Choosing moments to bound the energy of a nine-site piece of the triangular lattice in the Hubbard model

The sites, with one orbital each, lie on a triangular grid:

 1   2
   3       4   5
     6   7   8
   9

The 11 nearest-neighbour bonds are 1–2–3, 4–5, 6–7–8, 1–3, 3–6, 4–7, 4–8, 5–8 and 6–9. The Hamiltonian is H = −t Σ hᵢⱼ + U Σ nᵢ↑nᵢ↓, where hᵢⱼ = Σσ (c†ᵢσ cⱼσ + h.c.) hops along a bond. Here t = 1 and U = 12, so energies are in units of t.

E₀ is the lowest energy of this finite lattice model with nine electrons. Which of 12 families of constraints raise a lower bound on it most cheaply?

Bounds are rounded outwards (lower ones down, upper ones up), and in the table of candidates, shares between 1.5% and 2% are rounded down. Unless stated otherwise, gaps and percentages come from the printed numbers.

The one-electron levels are −2.696, −2.193, −1.168, 0, 0.610, 1 (twice), 1.373 and 2.074, so nine free electrons leave an open shell, with one in the orbital at 0.610, at a total of −11.50. With the interaction, the best determinant found gives E₀ ≤ −1.490, and a Lanczos vector of spin 1/2 over 15,876 determinants gives E₀ ≤ −2.036. Their difference, 0.546, serves as the correlation energy.

A ground state chosen with total Sᶻ = ½ makes the matrix ⟨A†B⟩ positive semidefinite for A, B in any list of operators, and has ⟨A†(Σnᵢ − 9)⟩ = ⟨A†(Sᶻ − ½)⟩ = 0, so the least ⟨H⟩ under these conditions is a lower bound. The first list has 1, cᵢσ, nᵢ, nᵢ↑nᵢ↓, cᵢ↑cᵢ↓, the spins Sᵢ and their adjoints. Averaging over the four permutations of the sites that preserve H leaves 314 unknown moments, and the bound is −10.644. No state has the optimal moments found. They make site 6 empty, single and double with probabilities p₀ = 0.000, p₁ = 1.000 and p₂ = 0.000, for which Cauchy–Schwarz limits √(⟨h₃₆⟩² + ⟨h₆₇⟩² + ⟨h₆₉⟩²) to √(8p₁)(√p₀ + √p₂) = 0.00, yet they have √(1.025² + 0.952² + 1.321²) = 1.92.

At site 3 the equations of motion are
  [c₃↑, H] = −c₁↑ − c₂↑ − c₆↑ + 12n₃↓c₃↑,
  [n₃↓c₃↑, H] = 12n₃↓c₃↑ − (n₃↓c₁↑ − S⁻₃c₁↓ + c†₁↓c₃↑c₃↓) − (n₃↓c₂↑ − S⁻₃c₂↓ + c†₂↓c₃↑c₃↓) − (n₃↓c₆↑ − S⁻₃c₆↓ + c†₆↓c₃↑c₃↓).
They suggest some of these 12 candidates, each taken together with adjoints, spin-rotated images and i ↔ j:
- Hubbard operators: nᵢ↓cᵢ↑ on the 9 sites
- bond hops: c†ᵢσ cⱼσ′ on the 11 bonds
- bond pairs: cᵢσ cⱼσ′ on the 11 bonds
- spin-dressed electrons: Sᶻᵢcⱼ↑ + S⁻ᵢcⱼ↓ on the 11 bonds
- charge-dressed electrons: nᵢcⱼ↑ on the 11 bonds
- pair-dressed holes: c†ⱼ↓cᵢ↑cᵢ↓ on the 11 bonds
- spin twists: Sᵢ×Sⱼ on the 11 bonds
- assisted hops: Σσ (nᵢ,−σ − ½)c†ᵢσ cⱼσ on the 11 bonds
- distant spin dressings: Sᶻᵢcₖ↑ + S⁻ᵢcₖ↓ on the 8 pairs i, k two bonds apart
- distant pair dressings: c†ₖ↓cᵢ↑cᵢ↓ on the 8 pairs i, k two bonds apart
- two-site density matrices: ρ ⪰ 0 on the 11 bonds
- three-site density matrices: ρ ⪰ 0 on the 12 connected triples

Each round tries every candidate left. The table gives the share of the remaining gap that it closes, and in brackets the moments that it adds. Of those that close at least 2% and a third of the round's largest share, the best per added moment is kept. A row ends when its family is kept. We stop after six rounds. Figures for sets whose bounds aren't printed use unrounded values.

candidate | round 1 | round 2 | round 3 | round 4 | round 5 | round 6
Hubbard operators | 87% (134) | 70% (90)
bond hops | 90% (608) | 71% (580) | 24% (580) | 8% (499) | 5% (621) | 7% (471)
bond pairs | 83% (254) | 55% (226) | 8% (226) | 0% (193) | 0% (193) | 1% (124)
spin-dressed electrons | 0% (411) | 26% (367) | 73% (514)
charge-dressed electrons | 82% (387) | 53% (343) | 15% (481) | 7% (728) | 13% (728) | 23% (533)
pair-dressed holes | 64% (353) | 16% (325) | 13% (481) | 6% (738) | 10% (738) | 18% (531)
spin twists | 0% (86) | 26% (86) | 1.6% (86) | 30% (74)
assisted hops | 83% (504) | 63% (460) | 22% (454) | 0.1% (436) | 1% (500) | 4% (302)
distant spin dressings | 0% (298) | 22% (298) | 10% (384) | 50% (692) | 31% (680) | 21% (608)
distant pair dressings | 4% (258) | 8% (258) | 1% (362) | 1% (630) | 1% (630) | 1.8% (540)
two-site density matrices | 67% (44)
three-site density matrices | 92% (1358) | 76% (1314) | 49% (1278) | 72% (1062) | 62% (1026)

round | added | moments | largest block | seconds for the kept set | E₀ ≥ | gap/correlation energy
1 | two-site density matrices | 358 | 20 | 0.2 | −4.837 | 513%
2 | Hubbard operators | 448 | 20 | 0.4 | −2.879 | 154%
3 | spin-dressed electrons | 962 | 28 | 0.7 | −2.265 | 42%
4 | spin twists | 1036 | 28 | 1.1 | −2.196 | 29%
5 | three-site density matrices | 2062 | 28 | 5.4 | −2.097 | 11%
6 | charge-dressed electrons | 2595 | 42 | 10 | −2.083 | 8.6%

The spin twists work together with the two-site density matrices: they raise the bound by under 0.001 in round 1, but by 0.740 in round 2. Once the two-site density matrices are in, the gain from assisted hops falls from 7.173 to 1.751. Leaving one family out of the final set multiplies its gap by 1.00 (two-site density matrices), 9.4 (Hubbard operators), 6.2 (spin-dressed electrons), 1.07 (spin twists), 3.0 (three-site density matrices) and 1.30 (charge-dressed electrons).

Here are some uncertified moments of the optima found, beside the symmetry-averaged trial state's. Some spin correlations are left out.

moment | round 1 | round 2 | round 6 | trial state
⟨n₁⟩ | 1.000 | 1.000 | 0.999 | 0.997
⟨n₃⟩ | 1.000 | 0.998 | 1.001 | 1.006
⟨n₄⟩ | 1.000 | 0.998 | 1.005 | 1.005
⟨n₅⟩ | 1.000 | 1.003 | 0.995 | 0.995
⟨n₆⟩ | 1.000 | 1.003 | 1.001 | 1.000
⟨n₁↑n₁↓⟩ | 0.030 | 0.017 | 0.014 | 0.015
⟨n₃↑n₃↓⟩ | 0.042 | 0.025 | 0.022 | 0.019
⟨n₄↑n₄↓⟩ | 0.041 | 0.026 | 0.021 | 0.020
⟨n₅↑n₅↓⟩ | 0.039 | 0.016 | 0.015 | 0.015
⟨n₆↑n₆↓⟩ | 0.042 | 0.037 | 0.026 | 0.024
⟨h₁₂⟩ | 0.326 | 0.501 | 0.398 | 0.634
⟨h₁₃⟩ | 0.750 | 0.407 | 0.294 | 0.164
⟨h₃₆⟩ | 1.110 | 0.653 | 0.465 | 0.460
⟨h₄₅⟩ | 0.874 | 0.441 | 0.438 | 0.446
⟨h₄₇⟩ | 0.908 | 0.499 | 0.425 | 0.428
⟨S₁·S₂⟩ | – | – | −0.352 | −0.720
⟨S₁·S₃⟩ | – | – | −0.183 | −0.0002
⟨S₃·S₆⟩ | – | – | −0.414 | −0.445
⟨S₄·S₅⟩ | – | – | −0.445 | −0.476

The mean occupations per one-electron orbital, each rounded on its own, are:

level | round 1 | round 2 | round 6 | trial state
−2.696 | 1.932 | 1.591 | 1.460 | 1.450
−2.193 | 1.781 | 1.491 | 1.382 | 1.366
−1.168 | 1.790 | 1.365 | 1.270 | 1.254
0.000 | 1.143 | 1.060 | 1.003 | 1.000
0.610 | 0.496 | 0.915 | 0.896 | 0.977
1.000 | 0.839 | 0.773 | 0.888 | 0.840
1.373 | 0.109 | 0.609 | 0.650 | 0.682
2.074 | 0.071 | 0.424 | 0.564 | 0.591

With the multipliers checked in interval arithmetic, the families kept give −2.083 ≤ E₀ ≤ −2.036. For other values of U, here is the bracket with the first list and Hubbard operators, and the share of it that one more family closes.

U | −8 | −2 | 1 | 2 | 4 | 8 | 16
E₀ ≤ | −37.113 | −16.825 | −9.264 | −7.389 | −4.996 | −2.931 | −1.551
E₀ ≥ | −38.632 | −17.227 | −9.470 | −8.223 | −6.448 | −4.315 | −2.460
bond hops | 15% | 34% | 51% | 44% | 38% | 35% | 31%
bond pairs | 0% | 0% | 2% | 14% | 15% | 16% | 16%
spin-dressed electrons | 20% | 39% | 78% | 75% | 72% | 76% | 81%
charge-dressed electrons | 36% | 49% | 52% | 28% | 21% | 18% | 13%
pair-dressed holes | 34% | 34% | 23% | 20% | 14% | 11% | 7%
spin twists | 0% | 0% | 0% | 0% | 0% | 0% | 0%
assisted hops | 11% | 6% | 7% | 17% | 23% | 33% | 39%
distant spin dressings | 8% | 11% | 28% | 16% | 10% | 8% | 5%
distant pair dressings | 12% | 15% | 14% | 4% | 1% | 0.5% | 0.1%
two-site density matrices | 36% | 22% | 17% | 23% | 22% | 24% | 25%
three-site density matrices | 69% | 64% | 66% | 65% | 58% | 61% | 62%